Counting the vibrational levels of ⁶⁶Zn–⁸⁶Kr

Let ρ = r/(4.2 Å) > 0 be the scaled separation in ⁶⁶Zn–⁸⁶Kr, and u = 1/ρ. Without rotation, in cm⁻¹,

H = −B d²/dρ² + V, B = 0.02562, V = −123.3u⁶ − 346.7u⁸ + 373.2u¹⁰.

B belongs to the reduced mass 37.3 daltons. V was fitted to counterpoise-corrected CCSD(T) energies in a diffuse triple-zeta basis from 3.8 to 9.4 Å (rms error 3% of the depth), so its coefficients are not the true long-range constants. The rounded numbers define H, whose continuum starts at 0.

Bound the number N of negative eigenvalues, and the scattering length of this model. All claims are about this model, not about experiment.

Bounds on the scattering length, and figures marked "at least" or "at most", are rounded outwards (lower ones down, upper ones up).

The substitution ψ(ρ) = ρφ(u) turns ⟨H⟩/B into ∫(φ′² + qφ²)du, where bound states have φ(0) = 0, and

q = V/(Bu⁴) ≈ −4813u² − 13530u⁴ + 14570u⁶.

The long tail is now a finite well, since q ≥ 0 beyond u ≈ 1.09705. Bargmann's bound is the integral of u|q| over that well, about 1742.71 + 3931.64 − 3820.08 = 1854.27, so N ≤ 1854.

The curve Au¹⁰ − Cu⁶ is solvable at zero energy, by u·exp(−√(A/B)u⁴/4) times Laguerre polynomials, and gains a level each time C/√(AB) passes 5, 13, 21, …. It lies under V for A = 180 and C = 278.9, as 155.6 − 346.7u² + 193.2u⁴ ≥ 0. Then C/√(AB) = 129.87, so N ≤ 16.

By Sturm's oscillation theorem, N is the number of nodes of the solution of φ″ = qφ that decays into the repulsive wall; it need not vanish at u = 0. Enclose q between staircases and integrate from a point beyond which q ≥ 0. The higher staircase, started with φ = 0, raises H and can only lose nodes. The lower one, started with φ′ = 0, can only gain them. On 8 steps of 0.14, with the phase 0.14√(−q) of each step in units of π:

u | q at most | phase | nodes so far | q at least | phase | nodes so far
1.12 to 0.98 | 1430 | – | 0 | −4210 | 2.89 | 3
0.98 to 0.84 | −4200 | 2.89 | 3 | −5080 | 3.18 | 6
0.84 to 0.7 | −3890 | 2.78 | 5 | −5020 | 3.16 | 9
0.7 to 0.56 | −2390 | 2.18 | 8 | −3900 | 2.78 | 12
0.56 to 0.42 | −1190 | 1.54 | 9 | −2400 | 2.18 | 14
0.42 to 0.28 | −450 | 0.95 | 10 | −1200 | 1.54 | 16
0.28 to 0.14 | −90 | 0.42 | 11 | −460 | 0.96 | 17
0.14 to 0 | 0 | – | 11 | −100 | 0.45 | 17

These staircases give 11 ≤ N ≤ 17. Once the two counts agree, no level crosses zero between the staircases, and the scattering length −4.2φ′(0)/φ(0) Å lies between theirs. Starting from u = 1.3:

steps | N | scattering length (Å) | time
16 | 13 to 16 | no bound | 20 ms
64 | 14 to 15 | no bound | 80 ms
256 | 14 | [−18, 11] | 10 ms
1024 | 14 | [−2.0, 3.9] | 50 ms
4096 | 14 | [0.4, 1.9] | 200 ms
16384 | 14 | [0.99, 1.35] | 900 ms
65536 | 14 | [1.125, 1.215] | 3.6 s

So ⁶⁶Zn–⁸⁶Kr has exactly 14 vibrational levels in this model. Bargmann's integral is 132 times that, and the solvable curve has 2 too many. The semiclassical count, the integer part of ∫√(−q)du/π + 3/8 = 14.744, is right. Gribakin and Flambaum's estimate of the length is 16.7210(1 − tan 14.2438259π) = 0.636 Å, which is too low by at least 0.48 Å. Some other isotopes, with 65536 steps:

pair | B | semiclassical | N | scattering length (Å)
⁶⁴Zn–⁸²Kr | 0.02661 | 14.47 | 14 | [18.176, 18.221]
⁶⁴Zn–⁸⁴Kr | 0.02634 | 14.55 | 14 | [14.482, 14.529]
⁶⁴Zn–⁸⁶Kr | 0.02607 | 14.62 | 14 | [10.449, 10.502]
⁶⁸Zn–⁸²Kr | 0.02574 | 14.71 | 14 | [4.161, 4.236]

Gaps and ratios use the printed bounds unless stated. Intermediate decimals and uncertified values are each rounded from full precision.